Levels of a potential that changes its power in two dimensions, bounded by its classical partition function

In the continuum in two dimensions, H = −∇² + V(r) (ħ = 1, mass ½), with V(r) = 0.5r√(1 + r²). Bound the lowest level E for |m| = 0, 1, 2, 3, 4, 5 and 7, from integrals of the Boltzmann factor e^(−tV). Errors, in brackets, are relative to the kinetic energy.

Bounds are rounded outwards (lower ones down, upper ones up). Errors come from the printed numbers, unless stated otherwise.

Dividing out r^|m| makes each of these levels a ground state in D = 2 + 2|m| dimensions. There the classical partition function is Z = cJ/t^(D/2), with J = ∫r^(D−1) e^(−tV) dr and c = 2^(1−D)/Γ(D/2). Golden–Thompson gives e^(−tE) ≤ Z for every t (Symanzik's bound). One can instead bound the kinetic energy by the density's entropy (log-Sobolev), and then use Gibbs' variational principle. That raises the bound to E ≥ (D ln(e/2) − ln Z)/t, which is exact for an oscillator. For comparison, Hardy's inequality gives E ≥ min[V + 0.25(D − 2)²/r²]. From above, ψ = e^(−tV/2) has the energy ⟨V⟩ + 0.25t²⟨V′²⟩, where V′ = 0.5(1 + 2r²)/√(1 + r²). Integrals are enclosed in interval arithmetic, and errors are measured from the middle of a validated node count's interval.

For m = 0, D = 2, c = 1/2 and 1.607120 < E < 1.607121, with a kinetic energy near 0.722.
- Symanzik, at t = 1.9: J ≈ 0.37211 and ln Z ≈ −2.3236, so E ≥ 1.222 (53%).
- Log-Sobolev, at t = 1.38: J ≈ 0.5553839, so tE is at least about 0.613706 + 1.603326, and E ≥ 1.60654 (0.080%). Numerically, Gibbs' step causes 84% of the unrounded error.
- The trial state, at t = 1.37: ⟨V⟩ ≈ 0.89253 and ⟨V′²⟩ ≈ 1.535541, so E ≤ 1.6131 (0.83%).

The log-Sobolev bound in the other sectors:
|m| | c | t | J | ln Z | lower
1 | 1/8 | 1.404 | 0.7427158 | −3.055534 | 3.05053 (0.0079%)
2 | 1/64 | 1.41 | 2.0566248 | −4.4685860 | 4.474966 (0.0015%)
3 | 1/768 | 1.411 | 8.6648172 | −5.8617136 | 5.894072 (0.00039%)
4 | 1/12288 | 1.4124 | 48.6748954 | −7.25766698 | 7.3110982 (0.00012%)
5 | 1/245760 | 1.413 | 342.821497 | −8.64919146 | 8.7271233 (0.000050%)
7 | 1/165150720 | 1.4135 | 28672.85951 | −11.427213962 | 11.55773546 (0.000011%)

The other two lower bounds, the trial state's upper bound, and the true level with its uncertified kinetic energy:
|m| | Hardy | Symanzik | trial state | E between | ⟨T⟩
1 | 1.63 (100%) | 2.29 (54%) | 3.05150 (0.060%) | 3.050642 and 3.050643 | 1.42
2 | 3.05 (67%) | 3.34 (53%) | 4.47519 (0.0091%) | 4.4749970 and 4.4749971 | 2.13
3 | 4.47 (50%) | 4.39 (53%) | 5.894142 (0.0021%) | 5.8940829 and 5.8940830 | 2.83
4 | 5.89 (40%) | 5.43 (53%) | 7.311124 (0.00061%) | 7.31110253 and 7.31110255 | 3.54
5 | 7.31 (33%) | 6.48 (53%) | 8.7271348 (0.00022%) | 8.72712540 and 8.72712541 | 4.25
7 | 10.14 (25%) | 8.56 (53%) | 11.5577387 (0.000046%) | 11.55773608 and 11.55773609 | 5.66

Hardy beats Symanzik for |m| = 3, 4, 5 and 7, but never beats log-Sobolev here.